6 particles with the Gaussian core exp(−2r²) in a periodic 2D cell

6 identical classical particles lie in a periodic cell of area 6, which is a square. They and their images interact by v(r) = exp(−2r²). Enclose e₀, the least value of the energy per particle e.

Bounds, including those on the frustration, are rounded outwards (lower ones down, upper ones up). Gaps come from the printed bounds.

The edges are 2.449, 2.449, and the wave exp(2πik·x) with indices (n₁ n₂) has k² = q/6, where q = n₁² + n₂². Take Ewald's split v = s + w with w = v and s = 0, as this Gaussian is wide, and let a hat denote the Fourier transform. Then e = b + ½ Σ s(r) + ½ Σ m ŵ(k). The first sum is over a particle's partners and images, averaged over particles, and the second over k ≠ 0, with m = |Σ exp(2πik·x)|²/36. The constant is b = [ŵ(0) − w(0)]/2 = 0.285398. Both sums are nonnegative, so e₀ ≥ 0.2853.

A Bravais lattice fits if its reciprocal basis has integer indices with determinant ±6. The best found are:
basis | q | first three r (partners) | ½ Σ m ŵ | e, at most
(1 2) (2 −2) | 5, 8 | 0.913 (2), 1.155 (2), 1.225 (2) | 0.028853 | 0.31426
(2 0) (1 3) | 4, 10 | 0.816 (2), 1.291 (4), 1.633 (2) | 0.0594 | 0.3448
(2 0) (0 3) | 4, 9 | 0.816 (2), 1.225 (2), 1.472 (4) | 0.0596 | 0.3450
(1 1) (3 −3) | 2, 18 | 0.577 (2), 1.155 (2), 1.732 (4) | 0.305 | 0.591
The best of 304 numerical descents is lower by 0.00045. Its fractional coordinates are about (0 0), (0.26 0.74), (0.33 0.33), (0.59 0.08), (0.67 0.67), (0.92 0.41). A particle's nearest partners average 1 at 0.89, 2 at 1.02 and 2 at 1.15, and its verified energy gives e₀ ≤ 0.31381.

Following Delsarte and Yudin, move a function g(x) = Σ g_k cos(2πk·x)/6 from the first sum to the second. Both stay nonnegative if g lies below s summed over images and g_k ≥ −ŵ(k), and the bound rises by [g₀ − g(0)]/2. Linear programs find g, and Taylor bounds on boxes prove the inequality. Gaps are relative to the 0.0284 between b and the upper bound. Unused waves have g_k = 0, so their ½ Σ m ŵ is dropped, which is listed for the best trial on the same scale. The relaxed (dual) optimum can give an unused wave an impossible m ≤ −0.002, and the first with k² < 5.5 is named.
q up to | waves | lower bound | gap | dropped | violated | seconds
2 | 8 | no gain | – | 98% | – | 0.03
4 | 12 | no gain | – | 98% | – | 0.03
5 | 20 | 0.30531 | 30% | 11% | m(3 1) = −0.035 | 0.08
13 | 44 | 0.31098 | 10% | under 0.1% | m(4 1) = −0.10 | 0.1
20 | 68 | 0.31127 | 8.9% | under 0.1% | – | 0.1
29 | 96 | 0.31128 | 8.9% | under 0.1% | – | 0.04
So 0.31128 ≤ e₀ ≤ 0.31381.

Some waves of the best certificate, with m averaged over those related by symmetry (uncertified; 0 means zero within the solvers' tolerance):
indices | number | q | k | ŵ | ŵ + g_k | m, relaxed | m, trial
(1 0) | 4 | 1 | 0.408 | 0.690 | 0.570 | 0 | 0
(1 1) | 4 | 2 | 0.577 | 0.303 | 0.218 | 0 | 0.00075
(2 0) | 4 | 4 | 0.816 | 0.0585 | 0.0176 | 0 | 0
(2 1) | 8 | 5 | 0.913 | 0.0257 | 0 | 0.22 | 0.24
(2 2) | 4 | 8 | 1.155 | 0.00218 | 0 | 0.61 | 0.50
(3 0) | 4 | 9 | 1.225 | 0.000958 | 0 | 0.56 | 0.56
(3 1) | 8 | 10 | 1.291 | 0.000421 | 0.00065 | 0 | 0
(3 2) | 8 | 13 | 1.472 | 3.57×10⁻⁵ | 0.00301 | 0 | 0
(4 0) | 4 | 16 | 1.633 | 3.03×10⁻⁶ | 0 | 0.35 | 0
(4 1) | 8 | 17 | 1.683 | 1.33×10⁻⁶ | 0.00088 | 0 | 0.20
Over all waves, and from unrounded values, the trial's ½ Σ (ŵ + g_k) m is 41% of the gap, with 28% from (4 1), and its pairs' s − g is the rest.

The infinite triangular crystal has e = 0.30119. This cell provably frustrates it, by between 0.010 and 0.013 per particle.